Delsarte–Yudin bounds for 76 particles on the sphere S⁴ with the Gaussian core exp(−2.5r²)

N = 76 classical particles lie on the unit sphere in ℝ⁵, and r is the chord between two. The energy E sums exp(−2.5r²) over all 2850 pairs, and E₀ is its minimum.

Bounds are rounded outwards (lower ones down, upper ones up). Gaps come from the printed bounds, and shares of the gap are rounded so that they add up.

With t = x·y = 1 − r²/2, a pair has f(t) = exp(5t − 5). The zonal polynomials of S⁴ are P₁ = t, P₂ = (5t² − 1)/4, P₃ = (7t³ − 3t)/4, P₄ = (21t⁴ − 14t² + 1)/8, P₅ = (33t⁵ − 30t³ + 5t)/8, P₆ = (429t⁶ − 495t⁴ + 135t² − 5)/64, … By the addition theorem, each structure factor S_k = 1 + (1/38) Σ_pairs P_k(t) is a sum of squares. For h = Σ c_k P_k,
E = 2888 c₀ − 38 h(1) + Σ_pairs (f − h) + 38 Σ_(k≥1) c_k S_k,
so E₀ ≥ 2888 c₀ − 38 h(1) if h ≤ f and c₁, c₂, … ≥ 0.

Where should h touch f? The uniform moments are ⟨t^j⟩ = 0, 1/5, 0, 3/35, 0, 1/21, 0, 1/33, … If S₁ to S_m vanished, a particle's 75 partners would have Σ t^j = 76⟨t^j⟩ − 1 = −1, 71/5, −1, 193/35, −1, 55/21, −1, 43/33, … up to j = m. Rule m, the Gauss or Radau quadrature for these sums, puts w partners at each root t of a polynomial. As f's derivatives are nonnegative, its Hermite interpolant there is an h ≤ f. Each has c_k ≥ 0, and proves E₀ ≥ 38 Σ w f. The last column is the rule's own 1 + Σ w P_(m+1)(t), which no real configuration can make negative. All entries are calculated from the unrounded t and w.
m | polynomial | t (w) | f(t) | lower bound | S_(m+1)
1 | 75t + 1 | −0.013 (75) | 0.006303 | 17.9 | −18
2 | (t + 1)(185t − 33) | −1 (12.2), 0.178 (62.8) | 4.540×10⁻⁵, 0.01644 | 39.2 | −19
3 | 175t² + 10t − 33 | −0.464 (36.19), 0.407 (38.81) | 0.0006630, 0.05146 | 76.8 | −7.3
4 | (t + 1)(231t² − 46t − 33) | −1 (3.49), −0.291 (41.68), 0.490 (29.83) | 4.540×10⁻⁵, 0.001570, 0.07825 | 91.1 | −7.1
5 | 196t³ + 35t² − 74t − 5 | −0.679 (15.56), −0.066 (38.11), 0.567 (21.33) | 0.0002258, 0.004838, 0.1147 | 100.09 | −2.6
6 | (t + 1)(483t³ − 21t² − 161t + 3) | −1 (1.16), −0.565 (20.37), 0.019 (34.78), 0.590 (18.69) | 4.540×10⁻⁵, 0.0003987, 0.007395, 0.1289 | 101.658 | −0.80
7 | 273t⁴ + 210t³ − 112t² − 70t + 3 | −0.891 (2.88), −0.513 (20.66), 0.040 (33.27), 0.594 (18.19) | 7.821×10⁻⁵, 0.0005186, 0.008248, 0.1316 | 101.814 | 4.2
At m = 8, the rule has a root outside (−1, 1). Rule 7 has S₉ = 3.2, S₁₀ = −2.2, S₁₁ = 0.21, S₁₂ = 1.7, S₁₃ = 0.99.

For an explicit h of degree 5, round the nodes to −0.7, −0.7, −0.1, −0.1, 0.6, 0.6 (doubled where h is tangent). Calculated unrounded and shown to 5 decimals, f's divided differences are
order 0: 0.0002, 0.0002, 0.00409, 0.00409, 0.13534, 0.13534
order 1: 0.00102, 0.00647, 0.02043, 0.1875, 0.67668
order 2: 0.00909, 0.02327, 0.23866, 0.69883
order 3: 0.02363, 0.16569, 0.65738
order 4: 0.10927, 0.37822
order 5: 0.20688
h = 0.0002 + 0.00102(t + 0.7) + 0.00909(t + 0.7)² + 0.02363(t + 0.7)²(t + 0.1) + 0.10927(t + 0.7)²(t + 0.1)² + 0.20688(t + 0.7)²(t + 0.1)²(t − 0.6)
= 0.00646 + 0.02798t + 0.05612t² + 0.16123t³ + 0.31616t⁴ + 0.20688t⁵
= 0.04478 + 0.14634 P₁ + 0.21351 P₂ + 0.1996 P₃ + 0.12044 P₄ + 0.05015 P₅.
Here f − h = (t + 0.7)²(t + 0.1)²(t − 0.6)² f⁽⁶⁾(ξ)/720 ≥ 0, h(1) = 0.7748 and E₀ ≥ 99.8.

Rule 7 violates S₁₀ ≥ 0. Linear programs go further, with h ≤ f proved in interval arithmetic.
degree | k > 7 held at S_k ≈ 0 | nearest shells t (w) with w ≥ 0.01, uncertified | lower bound | next S_k ≤ −0.002 (k ≤ 24) | seconds
10 | 10 | −0.455 (17.35), 0.049 (32.32), 0.595 (18.07) | 101.832 | S₁₁ = −1.8 | 0.06
11 | 10, 11 | −0.232 (11.41), 0.076 (27.87), 0.597 (17.84) | 101.855 | S₁₈ = −0.069 | 0.06
18 | 10, 11, 18 | −0.23 (11.43), 0.076 (27.82), 0.597 (17.84) | 101.855 | – | 0.08

The best of 1000 numerical descents has, numerically, 10 kinds of site, with t from −1 to 0.734. Its verified energy gives 101.855 ≤ E₀ ≤ 102.194. Random positions average 136.81, so the correlation energy (the amount that the upper bound saves) is 34.62. Relative to the correlation energy, the gap is 243% at degree 1, 182% at 2, 73% at 3, 32% at 4, 6.1% at 5, 1.5% at 6, 1.1% at 7, 1.0% at 10, 0.98% at 11 and 0.98% at 18.

Of the remaining gap of 0.339, Σ (f − h) supplies 24.5% (all shares are uncertified, and from unrounded values). Here the trial's pairs are assigned to the relaxed optimum's nearest shell in t:
r | partners, relaxed | partners, trial | share of gap
0.898 | 17.8 | 18.13 | 17.8%
1.360 | 27.8 | 27.03 | 5.3%
1.569 | 11.4 | 12.05 | 0.3%
1.785 | 16.6 | 16.74 | 1.0%
1.982 | 1.28 | 0.58 | 0.1%
2.000 | 0.054 | 0.47 | under 0.1%
The S_k supply 75.5%, with 7.4% from those that the next table leaves out. Forbidding P_k at degree 18 adds the last column to the relative gap. A 0 means zero within the solvers' tolerance.
k | c_k | relaxed S_k | trial S_k | share of gap | loss
1 | 0.152 | 0 | 0 | 0% | 289%
2 | 0.227 | 0 | 0.00014 | 0.4% | 220%
5 | 0.0754 | 0 | 0.0042 | 3.6% | 26%
6 | 0.0276 | 0 | 0.076 | 23.6% | 3.8%
7 | 0.00573 | 0 | 0.55 | 35.2% | 0.22%
8 | 0 | 4.9 | 4.2 | 0% | 0
9 | 0 | 1.2 | 0.53 | 0% | 0
10 | 0.000667 | 0 | 0.71 | 5.3% | 0.12%

No slack term can exceed the gap, so a ground state has S₁ ≤ 0.339/(38c₁) ≤ 0.059, or |Σx| ≤ 2.2.